Temple and Schur bounds for V₄ as a butterfly

All 4 sites are V⁴⁺ (s = 1/2). H = Σ J Sᵢ·Sⱼ over 5 bonds (model values, cm⁻¹):
J = 100 on 1–3, 1–4, 2–4
J = 90 on 2–3
J = 60 on 1–2
Bound E(S), the lowest energy of total spin S, and find the ground state's spin.

Bounds are rounded outwards (lower ones down, upper ones up), and the terms of Schur's sum are rounded up. Errors and differences come from the printed numbers.

With S(…) summing spins, H is H₀ = 60 S₁·S₂ + 100 S(1,2)·S(3,4) plus V = −10 S₂·S₃. If S(1,2) and S(3,4) have spins a and b, H₀ has Kambe's levels ε = −20 a(a+1) − 50 b(b+1) + 50 S(S+1) − 45. Also −10 S₂·S₃ ≥ −10×(1/2)×(1/2) = −2.5.

By Weyl, a sector's nth level is at least its nth ε − 2.5; ρ is this bound for n = 2. Its first Kambe state has ⟨H⟩ = η ≥ E, where each bond of V adds J × projection factors × the dot product of the groups it joins. V's squared elements w to other states follow from 6j symbols, and only nonzero ones are listed. Temple gives E ≥ η − Σw/(ρ − η) if η < ρ. The Schur complement gives E ≥ L if L < ρ and Σ w/(ε − 2.5 − L) ≤ η − L.

S = 1, 3 multiplets: (a, b) = (1, 1) at ε = −85, (0, 1) at −45, (1, 0) at 15.
  η = −85 − 10×(1/2)×(1/2)×(−1) = −82.5, and ρ = −47.5.
  To (0, 1) at −45: w = 10²×1/8 = 12.5
  To (1, 0) at 15: w = 10²×1/8 = 12.5
  Temple: E ≥ −82.5 − 25/35 ≥ −83.215.
  Schur: L = −82.984 works, as 12.5/35.484 + 12.5/95.484 ≤ 0.35228 + 0.13092 = 0.4832 ≤ 0.484.

S = 0, 2 multiplets: (a, b) = (1, 1) at ε = −185, (0, 0) at −45.
  η = −185 − 10×(1/2)×(1/2)×(−2) = −180, and ρ = −47.5.
  To (0, 0) at −45: w = 10²×3/16 = 18.75
  Temple: E ≥ −180 − 18.75/132.5 ≥ −180.142.
  Schur: L = −180.142 works, as 18.75/132.642 ≤ 0.1414 ≤ 0.142.

Diagonalization certifies −82.9411 ≤ E(1) ≤ −82.9410. Errors from that upper end, relative to η − E ≈ −82.5 + 82.941 = 0.441, with Schur and Ritz keeping the lowest Kambe states exactly:
  Weyl: ≥ −87.5 (1034%)
  Temple: ≥ −83.215 (62%)
  1 state: ≥ −82.984 (9.8%), ≤ −82.5 (100%)
  2 states: ≥ −82.9440 (0.68%), ≤ −82.830 (25%)
Second-order perturbation theory, −82.5 − 12.5/40 − 12.5/100 ≈ −82.9375, is too high by 0.79% of η − E.

For other spins Weyl gives E(2) ≥ 112.5 from (1, 1). So S = 0 is lowest, by between −82.9411 + 180 = 97.0589 and −82.941 + 180.142 = 97.201 cm⁻¹.